Building the Kantorovich potential of three atoms on 6 sites of a diamond lattice

A finite lattice model has three atoms, at most one per site. With coordinates in units of 1/√3, the sites are A (3,1,0), B (2,0,1), C (4,2,1), D (1,1,2), E (3,3,2), F (0,0,3). The soft-core pair energy 100/(1 + r⁶/27) is rounded to w = 96, 59, 35, 10, 5 at squared distances r² = 1, 8/3, 11/3, 19/3, 8. The mean occupations are ρ = A 0.9, B 0.6, C 0.6, D 0.4, E 0.3, F 0.2. A plan is a mixture of configurations (lists of occupied sites) with these means, and V is the least mean repulsion of any plan. No quantum state with these occupations has less.

The pair energies are
   B  C  D  E  F
A 96 96 59 59 10
B    59 96 35 59
C       35 96  5
D          59 96
E             10

Given any potential u on the sites, call a configuration's repulsion minus its sum of u its net energy. If c is the lowest of the 20 net energies, averaging gives V ≥ c + Σ u_i ρ_i. Start from the Fermi–Amaldi potential, 2/3 of Σ_{j≠i} w_ij ρ_j, rounded: u = A 106, B 122, C 110, D 112, E 105, F 59. The lowest is AEF, with c = 79 − 106 − 105 − 59 = −191, so V ≥ −191 + 322.7 = 131.7.

If every lowest configuration has at most k atoms in a set S, but ρ(S) > k, raising u on S by δ gains δ(ρ(S) − k), until a fuller configuration ties. Each step scans many sets for an S with a large gain. It lists the configurations that are lowest, then one that ties with them soonest and its present net energy.
1. S = ABD has ρ = 1.9 but gets 1 from AEF. BCD has 2 there, at 190 − 122 − 110 − 112 = −154, so δ = 37. Now u = (143, 159, 110, 149, 105, 59), c = −228, V ≥ 165.
2. S = AC has ρ = 1.5 but gets 1 from AEF, BCD. ACD has 2 there, at 190 − 143 − 110 − 149 = −212, so δ = 16. Now u = (159, 159, 126, 149, 105, 59), c = −244, V ≥ 173.
3. S = AB has ρ = 1.5 but gets 1 from ACD, AEF, BCD. ABE has 2 there, at 190 − 159 − 159 − 105 = −233, so δ = 11. Now u = (170, 170, 126, 149, 105, 59), c = −255, V ≥ 178.5.
4. S = ABC has ρ = 2.1 but gets at most 2 from ABE, ACD, AEF, BCD. ABC has 3 there, at 251 − 170 − 170 − 126 = −215, so δ = 40. Now u = (210, 210, 166, 149, 105, 59), c = −335, V ≥ 182.5.
5. S = F has ρ = 0.2 but gets none from ABC, ABE, ACD, BCD. ACF has 1 there, at 111 − 210 − 166 − 59 = −324, so δ = 11. Now u = (210, 210, 166, 149, 105, 70), c = −335, V ≥ 184.7.
6. S = ABDF has ρ = 2.1 but gets 2 from ABC, ABE, ACD, ACF, BCD. ABF has 3 there, at 165 − 210 − 210 − 70 = −325, so δ = 10. Now u = (220, 220, 166, 159, 105, 80), c = −355, V ≥ 185.7.

The lowest configurations can now be mixed into ρ, and such a plan attains the bound:
probability | configuration | repulsion | sum of u
0.3 | ABE | 96 + 59 + 35 = 190 | 545
0.3 | ACD | 96 + 59 + 35 = 190 | 545
0.1 | ABC | 96 + 96 + 59 = 251 | 606
0.1 | ABF | 96 + 10 + 59 = 165 | 520
0.1 | ACF | 96 + 10 + 5 = 111 | 466
0.1 | BCD | 59 + 96 + 35 = 190 | 545
Hence V = 0.3·190 + 0.3·190 + 0.1·251 + 0.1·165 + 0.1·111 + 0.1·190 = 185.7, which is 56.25 below the mean field, Σ_{i<j} w_ij ρ_i ρ_j = 241.95. Relative to that 56.25, the gap was 96% initially, 37% after step 1, 13% after step 3 and 1.8% after step 5.